Certified bond orders and spin densities of the anion of bicyclo[3.1.0]hexatriene in the Pariser–Parr–Pople model

The neutral parent is C₆H₄, with the SMILES C1=CC2=CC2=C1. Its six carbons, numbered in that order, have one π orbital each, and the seven bonds are 1–2–3–4–5–6, 1–6 and 3–5. The Hamiltonian is H = −t Σ hᵢⱼ + U Σ nᵢ↑nᵢ↓ + Σ Vᵢⱼ(nᵢ − 1)(nⱼ − 1), where hᵢⱼ = Σσ (c†ᵢσ cⱼσ + h.c.) hops along a bond. Here t = 2.4 eV and U = 11.13 eV. The geometry is idealized as flat, with bonds of 1.4 Å and regular rings. The last sum has each pair of atoms once. At r Å apart, Vᵢⱼ is the Mataga–Nishimoto form U/(1 + Ur/14.4) rounded to 0.01 eV, which at the shortest distances gives 5.35 eV at 1.40 Å, 4.05 eV at 2.265 Å and 3.53 eV at 2.78 Å.

Consider the lowest state of this finite lattice model with seven π electrons and total spin S = Sᶻ = 1/2, or the equal mixture if there are several. We bound its expectation values of 12 local operators X, such as h₂₃, Sᶻ₄, n₄↑n₄↓ and S₂·S₃. A bond's order is ⟨hᵢⱼ⟩/2.

Bounds are rounded outwards (lower ones down, upper ones up). Ratios and percentages come from the printed numbers.

The Hückel levels are −5.852, −2.733, −1.483, 1.969, 3.883 and 4.216 eV, so seven free electrons leave an open shell, with one in the orbital at 1.969 eV. Atom by atom, the frontier orbital is (0.45, −0.19, −0.30, 0.74, −0.30, −0.19) at 1.969 eV. A Lanczos vector of spin 1/2 over 300 determinants shows that the lowest doublet has ⟨H⟩ ≤ −2.7586 eV, against −1.8040 eV for the best determinant found, a correlation energy of 0.9546 eV. So that doublet's ⟨X⟩ lies between the least and greatest values over all moments that obey its ceiling on ⟨H⟩, make ⟨A†B⟩ a positive semidefinite matrix, and have ⟨A†Z⟩ = 0 for Z = Σnᵢ − 7 and the total Sᶻ − 1/2 and S⁺. They are also invariant under the symmetry (2↔6, 3↔5). A and B run over 1, cᵢσ, nᵢ, nᵢ↑nᵢ↓, cᵢ↑cᵢ↓ and the spins Sᵢ and the families below, together with adjoints, spin-rotated images and i ↔ j.

level | added | moments | ⟨H⟩ ≥ | room under the ceiling | room/correlation energy | seconds for all X
1 | nᵢ↓cᵢ↑ on the 6 atoms | 173 | −4.4314 | 1.6728 | 175% | 1.7
2 | c†c and cc on all 15 pairs (the D, Q and G conditions) | 623 | −2.9043 | 0.1457 | 15% | 25
3 | Sᶻᵢcⱼ↑ + S⁻ᵢcⱼ↓ on the 7 bonds; nᵢcⱼ↑ on the 7 bonds; c†ⱼ↓cᵢ↑cᵢ↓ on the 7 bonds | 1308 | −2.8322 | 0.0736 | 7.7% | 70
4 | stationarity conditions, ⟨[H, A†B]⟩ = 0, true of any eigenstate, for A and B of the form cᵢ↑ or nᵢ↓cᵢ↑ | 1348 | −2.8314 | 0.0728 | 7.6% | 67

Each end of each interval on ⟨X⟩ has its own verified certificate.

X | free electrons | level 1 | level 2 | level 3 | level 4 | symmetry-averaged trial state
h₁₂ | 1.169 | [0.50, 1.42] | [0.98, 1.29] | [1.048, 1.258] | [1.100, 1.219] | 1.176
h₂₃ | 1.325 | [0.48, 1.69] | [1.04, 1.39] | [1.109, 1.353] | [1.175, 1.285] | 1.244
h₃₄ | 0.826 | [0.15, 1.30] | [0.52, 0.84] | [0.565, 0.783] | [0.624, 0.726] | 0.667
h₃₅ | 0.930 | [−0.28, 1.65] | [0.65, 1.19] | [0.750, 1.129] | [0.854, 1.028] | 0.960
h₂₃ − h₃₄ | 0.499 | [−0.58, 1.25] | [0.32, 0.76] | [0.420, 0.709] | [0.491, 0.616] | 0.577
Sᶻ₁ | 0.103 | [−0.24, 0.44] | [−0.02, 0.22] | [0.012, 0.179] | [0.048, 0.137] | 0.090
Sᶻ₂ | 0.017 | [−0.22, 0.32] | [−0.066, 0.049] | [−0.056, 0.029] | [−0.033, 0.006] | −0.018
Sᶻ₄ | 0.271 | [−0.24, 0.50] | [0.237, 0.410] | [0.275, 0.397] | [0.303, 0.369] | 0.350
n₂↑n₂↓ | 0.390 | [0.05, 0.59] | [0.209, 0.375] | [0.235, 0.354] | [0.273, 0.314] | 0.297
n₄↑n₄↓ | 0.312 | [0.00, 0.72] | [0.12, 0.37] | [0.160, 0.335] | [0.215, 0.272] | 0.242
S₂·S₃ | −0.163 | [−0.62, 0.62] | [−0.307, −0.153] | [−0.285, −0.176] | [−0.258, −0.197] | −0.227
S₃·S₄ | −0.045 | [−0.65, 0.54] | [−0.118, 0.023] | [−0.082, 0.013] | [−0.067, 0.001] | −0.024

Level 2 proves that bond 2–3 has a higher order than 3–4. Level 3 proves that the interaction lowers ⟨S₂·S₃⟩. Level 4 proves that the interaction lowers ⟨n₄↑n₄↓⟩. No level proves that the spin density on atom 2 is negative, as in the trial state. Subtracting level 4's intervals of h₂₃ and h₃₄ would give [0.449, 0.661], 1.70 times as wide as bounding the difference itself. Stationarity narrows the intervals by 28% for S₃·S₄ up to 67% for n₄↑n₄↓.

A worse trial state raises the ceiling. At level 3 the interval for h₃₄ then grows like this:

ceiling raised by | room | interval | width/√room
0 | 0.0736 | [0.565, 0.783] | 0.80
0.07 | 0.1436 | [0.521, 0.827] | 0.81
0.2 | 0.2736 | [0.458, 0.889] | 0.82
1 | 1.0736 | [0.209, 1.119] | 0.88

From the first row to the third, the width goes as the room to the power 0.52, near the ½ expected if the least energy at fixed ⟨X⟩ is quadratic in ⟨X⟩.